Inner projections for two particles in a three-dimensional trap, with softened dipolar repulsion

Two particles in ℝ³ have H = ½(p₁² + p₂² + r₁² + r₂²) + V in oscillator units, with V = 30/(1 + r³) at distance r. E is the lowest level with relative angular momentum 2 (as for bosons) and an unexcited centre of mass.

Bounds are rounded outwards (lower ones down, upper ones up). Gaps come from the printed numbers.

Write the state as f(r) times the free r² exp(−r²/4). On f, H = 5 + K + V, and means ⟨…⟩ have the weight r⁶ exp(−r²/2). Here Krᵏ = k rᵏ − k(k + 5) rᵏ⁻², so Kr² = −14 + 2r² and Kr³ = −24r + 3r³. Its levels are 0, 2, 4, … ⟨Krᵏ⟩ = 0 and ⟨r⟩ = μ = (16/5)√(2/π) ≈ 2.553231 give ⟨r²⟩ = 7, ⟨r³⟩ = 8μ, ⟨r⁴⟩ = 63, ⟨r⁵⟩ = 80μ, ⟨r⁶⟩ = 693, ⟨r⁷⟩ = 960μ, ⟨r⁸⟩ = 9009 and ⟨r⁹⟩ = 13440μ.

Schwarz's inequality gives V ≥ |g⟩⟨g|/⟨g²/V⟩ for any g. Choosing g = (K − ε)f makes this weaker repulsion solvable: it lifts as many of K's levels above ε as the quadratic form G = ⟨fg⟩ + ⟨g²/V⟩ has negative directions. Try f = 1, with Kf = 0 and 1/V = (1 + r³)/30:
⟨(1 + r³)f²⟩ = ⟨1 + r³⟩ = 1 + 8μ.
So G ≈ 0.71419ε² − ε, negative from 0 to 1.400. Hence E − 5 ≥ 1.400.

At ε = 1.576, one level must be lifted:
f = 1 − 1.6r² + 0.057r³
g = 20.824 − 1.368r − 0.6784r² + 0.081168r³
⟨fg⟩ ≈ ⟨20.824 − 1.368r − 33.9968r² + 3.456936r³ + 1.007464r⁴ − 0.1685376r⁵ + 0.004626576r⁶⟩ ≈ −117.7844
⟨g²/V⟩ ≈ ⟨14.454633 − 1.8991488r − 0.87941931r² + 14.629185r³ − 1.8912104r⁴ − 0.88309026r⁵ + 0.17477252r⁶ + 0.0079383637r⁷ − 0.0036709581r⁸ + 0.00021960814r⁹⟩ ≈ 117.7777.
G ≈ −0.0067 < 0, so E − 5 ≥ 1.576. Bazley's projection on 1, 2, 4, 8 and 16 of K's eigenfunctions gives 1.400, 1.5734, 1.57626, 1.57659 and 1.5767029.

Building f from the first n of 1, r², r³, …, with Rayleigh–Ritz in the same, encloses E − 5. Gaps are relative to V's shift of this level, about 1.58.
n | lower | upper | gap | time
2 | 1.5734 | 1.5775 | 0.26% | 8 ms
3 | 1.5760 | 1.5773 | 0.082% | 10 ms
4 | 1.57627 | 1.57688 | 0.039% | 20 ms
6 | 1.576682 | 1.576709 | 0.0017% | 30 ms
8 | 1.5767050 | 1.5767061 | 7.0×10⁻⁵% | 40 ms
12 | 1.576705727 | 1.576705763 | 2.3×10⁻⁶% | 70 ms
So 6.576705727 ≤ E ≤ 6.576705763.